Order of two Bloch levels at Γ in a centred rectangular lattice with plane group c2mm

A particle in the infinite continuum has H = −∇² + V, with

V = 0.2 C₁
C₁ = cos x cos y

The coordinates are the phases bᵢ·r of the conventional cell's reciprocal basis, so ∇² = ∂x² + 0.5∂y², with energies in units of ħ²b₁²/2m. Reciprocal vectors G = (h, j) have integer entries with h + j even, and |G|² = h² + 0.5j².

At Bloch vector k = (0, 0), sector A is even under (x, y) → (−x, y), and odd under (x, −y). Sector B is even under (x, −y), and odd under (−x, y). Bound their lowest levels, E_A and E_B, and Δ = E_B − E_A.

Bounds are rounded outwards (lower ones down, upper ones up). Percentages, and bounds on Δ for this V, come from the printed numbers.

Term by term, V ≥ v = −(0.2×1) = −0.2.

Sector A has symmetrized waves of kinetic energy 1.5, 2, 5.5, …, of which four are needed.

function | kinetic energy t | mean square
f₁ = cos x sin y | 1.5 | 1/4
f₂ = sin 2y | 2 | 1/2
f₃ = cos x sin 3y | 5.5 | 1/4
f₄ = cos 2x sin 2y | 6 | 1/4

C₁f₁ = (1/4) f₂ + (1/4) f₄
Vf₁ = 0.05 f₂ + 0.05 f₄
C₁f₂ = (1/2) f₁ + (1/2) f₃
Vf₂ = 0.1 f₁ + 0.1 f₃

So f₁ has energy θ = 1.5, and squared couplings (after normalization) w₂ = 0.05²×2 = 0.005 and w₄ = 0.05² = 0.0025. Orthogonal to f₁ and f₂, H ≥ t + v ≥ 5.5 − 0.2 = 5.3. So E = 1.4895 is a lower bound if the Schur complement of H − E on f₁ and f₂ is nonnegative. Each other function lowers that by at most the product of its couplings over t + v − E, which leaves 1/4 × [[a, b], [b, c]], with
a = 0.0105 − 0.0025/4.3105 ≥ 0.00992
c = 1.021 − 0.01/3.8105 ≥ 1.01837
b = 0.1
As a > 0 and ac ≥ b², E_A ≥ 1.4895. From above, f₁ + u f₂ has energy (1.5 + 0.2 u + 4 u²)/(1 + 2 u²), and u = −0.098 gives E_A ≤ 1.4902.

Sector B starts at t = 1.5, 4, 5.5, …, of which four are needed.

function | t | mean square
g₁ = sin x cos y | 1.5 | 1/4
g₂ = sin 2x | 4 | 1/2
g₃ = sin 2x cos 2y | 6 | 1/4
g₄ = sin 3x cos y | 9.5 | 1/4

C₁g₁ = (1/4) g₂ + (1/4) g₃
Vg₁ = 0.05 g₂ + 0.05 g₃
C₁g₂ = (1/2) g₁ + (1/2) g₄
Vg₂ = 0.1 g₁ + 0.1 g₄

Here θ = 1.5, and w₂ = 0.05²×2 = 0.005 and w₃ = 0.05² = 0.0025. Keeping g₁ and g₂, with E = 1.4974 below 5.5 − 0.2:
a = 0.0026 − 0.0025/4.3026 ≥ 0.00201
c = 5.0052 − 0.01/7.8026 ≥ 5.00391
b = 0.1
As a > 0 and ac ≥ b², E_B ≥ 1.4974. From above, g₁ + u g₂ has energy (1.5 + 0.2 u + 8 u²)/(1 + 2 u²), and u = −0.02 gives E_B ≤ 1.4981.

So far 0.0072 ≤ Δ ≤ 0.0086, which already puts A lower. Now let P project on a sector's n functions of least kinetic energy, listed above or not. Ritz's upper bound ignores the rest. Schur's lower bound keeps the couplings to them, but lowers V to −0.2 among them. Aronszajn's lowers W = V + 0.2 ≥ 0 to WP(PWP)⁻¹PW, and also bounds the second level, which Temple's inequality needs.

sector | n | Ritz (upper) | Schur | Aronszajn | Temple | (upper − best lower)/splitting | time
A | 1 | 1.500 | 1.483 | 1.484 | 1.477 | 205% | 3 ms
A | 3 | 1.49017 | 1.48959 | 1.48960 | 1.48541 | 7.3% | 3 ms
A | 7 | 1.48962223 | 1.48962220 | 1.48962220 | 1.48962164 | 0.00038% | 3 ms
B | 1 | 1.5000 | 1.4972 | 1.4972 | 1.4967 | 36% | 3 ms
B | 3 | 1.49801 | 1.49742 | 1.49742 | 1.49700 | 7.5% | 3 ms
B | 8 | 1.49744589 | 1.49744588 | 1.49744588 | 1.49744588 | 0.00013% | 3 ms

Hence 0.00782365 ≤ Δ ≤ 0.00782369, and A is lower. Among all the levels at this k (uncertified), E_A is band 2 and E_B is band 4.

First-order perturbation theory gives Δ = 0, missing the splitting. Second order gives 1.5 − 0.005/0.5 − 0.0025/4.5 ≈ 1.489444444 for A, which is provably too low, by about 2.3% of |Δ|. For B it gives 1.5 − 0.005/2.5 − 0.0025/4.5 ≈ 1.497444444, which is provably too low, by about 0.018% of |Δ|.

With λV in place of V, the two unrounded second-order sums predict Δ ≈ 0.008 λ².

λ | predicted | certified Δ
−1 | 0.00800 | [0.00782, 0.00783]
0.25 | 0.000500 | [0.000499, 0.000500]
0.5 | 0.00200 | [0.00198, 0.00199]
1 | 0.00800 | [0.00782, 0.00783]
2 | 0.0320 | [0.0294, 0.0295]
4 | 0.128 | [0.0979, 0.0980]